An expectation value from energy bounds for a well between two plateaus

(a) A particle on the line has H = −d²/dx² + V with V = −tanh³x + 20 tanh²x (ħ²/2m = 1). E₀ is its lowest energy. Enclose ⟨tanh²x⟩₀, the average in the eigenstate of energy E₀.
(b) As in (a), with V = −9 tanh³x + 20 tanh²x.

Bounds are rounded outwards (lower ones down, upper ones up). Gaps and percentages come from the rounded numbers as printed.

(a) Put t = tanh x ∈ (−1, 1), so that t′ = 1 − t² and V = 20t² − t³, which tends to 21 on the left and 19 on the right.

If H + λO ≥ e, then E₀ + λ⟨O⟩₀ ≥ e. With an upper bound on E₀, each sign of λ bounds ⟨O⟩₀ from one side. Here O = t². Take ψ = φ = e^(x/20) sech⁴x, so that ψ′/φ = 1/20 − 4t. Averaging over the normalized φ², (n + 8)⟨tⁿ⁺¹⟩ = n⟨tⁿ⁻¹⟩ + (1/10)⟨tⁿ⟩, so ⟨t⟩ = 1/80, ⟨t²⟩ = 89/800 and ⟨t³⟩ = 289/80000. Then
  kinetic = ⟨16t² − 2t/5 + 1/400⟩ = 89/50 − 1/200 + 1/400 = 711/400
  potential = ⟨−t³ + 20t²⟩ = −289/80000 + 89/40 = 177711/80000
and E₀ ≤ 711/400 + 177711/80000 < 3.999. That decimal is used below.

For real W(x), integrating ‖ψ′ + Wψ‖² by parts gives H = A†A + U, with A = d/dx + W and U = V + W′ − W². As A†A ≥ 0, H ≥ inf U, and a number lies under U if the difference can be written with no negative term.

With λ = 2, V becomes 22t² − t³. For W = 104t/25 − 2t³/25,
  W′ = 6t⁴/25 − 22t²/5 + 104/25 and W² = 4t⁶/625 − 416t⁴/625 + 10816t²/625
  U = −4t⁶/625 + 566t⁴/625 − t³ + 184t²/625 + 104/25
  U − 104/25 = −4t⁶/625 + 566t⁴/625 − t³ + 184t²/625 = (625/736)t²(t − 368/625)² + (4/625)t⁴(t + 1)(1 − t) + 23007t⁴/460000 ≥ 0
so H + 2O ≥ 104/25 = 4.16. Hence ⟨O⟩₀ ≥ (104/25 − 3.999)/2 = 161/2000 > 0.080.

With λ = −2, V becomes 18t² − t³. For W = 37t/10 − t³/10,
  W′ = 3t⁴/10 − 4t² + 37/10 and W² = t⁶/100 − 37t⁴/50 + 1369t²/100
  U = −t⁶/100 + 26t⁴/25 − t³ + 31t²/100 + 37/10
  U − 37/10 = −t⁶/100 + 26t⁴/25 − t³ + 31t²/100 = (25/31)t²(t − 31/50)² + (1/100)t⁴(t + 1)(1 − t) + 693t⁴/3100 ≥ 0
so H − 2O ≥ 37/10 = 3.7. Hence ⟨O⟩₀ ≤ (37/10 − 3.999)/(−2) = 299/2000 < 0.150.

So 0.080 ≤ ⟨tanh²x⟩₀ ≤ 0.150, a gap of 52% of the observable's standard deviation (0.134). Numerically (uncertified) ⟨tanh²x⟩₀ ≈ 0.1113. On the same scale the lower bound misses it by 23%, and the upper by 29%.

(b) Put t = tanh x ∈ (−1, 1), so that t′ = 1 − t² and V = 20t² − 9t³, which tends to 29 on the left and 11 on the right.

Take ψ = (1 − 2t/3)φ with φ = e^x·(sech x)^(7/2), so that ψ′/φ = 3t² − 25t/6 + 1/3. Averaging over the normalized φ², (n + 7)⟨tⁿ⁺¹⟩ = n⟨tⁿ⁻¹⟩ + 2⟨tⁿ⟩, so ⟨t⟩ = 2/7, ⟨t²⟩ = 11/56, ⟨t³⟩ = 3/28, ⟨t⁴⟩ = 9/112 and ⟨t⁵⟩ = 3/56. Then
  norm = ⟨4t²/9 − 4t/3 + 1⟩ = 11/126 − 8/21 + 1 = 89/126
  kinetic = ⟨9t⁴ − 25t³ + 697t²/36 − 25t/9 + 1/9⟩ = 81/112 − 75/28 + 7667/2016 − 50/63 + 1/9 = 261/224
  potential = ⟨−4t⁵ + 188t⁴/9 − 107t³/3 + 20t²⟩ = −3/14 + 47/28 − 107/28 + 55/14 = 11/7
and E₀ ≤ (261/224 + 11/7)/(89/126) = 5517/1424 < 3.875. That decimal is used below.

With λ = 3/2, V becomes 43t²/2 − 9t³. For W = −9t²/10 + 121t/30 − 13/60,
  W′ = 9t³/5 − 121t²/30 − 9t/5 + 121/30 and W² = 81t⁴/100 − 363t³/50 + 3748t²/225 − 1573t/900 + 169/3600
  U = −81t⁴/100 + 3t³/50 + 182t²/225 − 47t/900 + 14351/3600
  U − 159/40 = (t + 1)[(81/100)(1 − t)(t − 1/27)² + 7/900] + 1/400 ≥ 0
so H + (3/2)O ≥ 159/40 = 3.975. Hence ⟨O⟩₀ ≥ (159/40 − 3.875)/(3/2) = 1/15 > 0.066.

With λ = −3/2, V becomes 37t²/2 − 9t³. For W = −97t²/100 + 183t/50 − 13/50,
  W′ = 97t³/50 − 183t²/50 − 97t/50 + 183/50 and W² = 9409t⁴/10000 − 17751t³/2500 + 139t²/10 − 2379t/1250 + 169/2500
  U = −9409t⁴/10000 + 101t³/2500 + 47t²/50 − 23t/625 + 8981/2500
  U − 287/80 = (t + 1)[(1 − t)[(10201/22500)(t − 9/202)² + 43877t²/90000] + 9/2500] + 1/2500 ≥ 0
so H − (3/2)O ≥ 287/80 > 3.587. Hence ⟨O⟩₀ ≤ (287/80 − 3.875)/(−3/2) = 23/120 < 0.192.

So 0.066 ≤ ⟨tanh²x⟩₀ ≤ 0.192, a gap of 83% of the observable's standard deviation (0.152). Numerically (uncertified) ⟨tanh²x⟩₀ ≈ 0.1252. On the same scale the lower bound misses it by 39%, and the upper by 44%.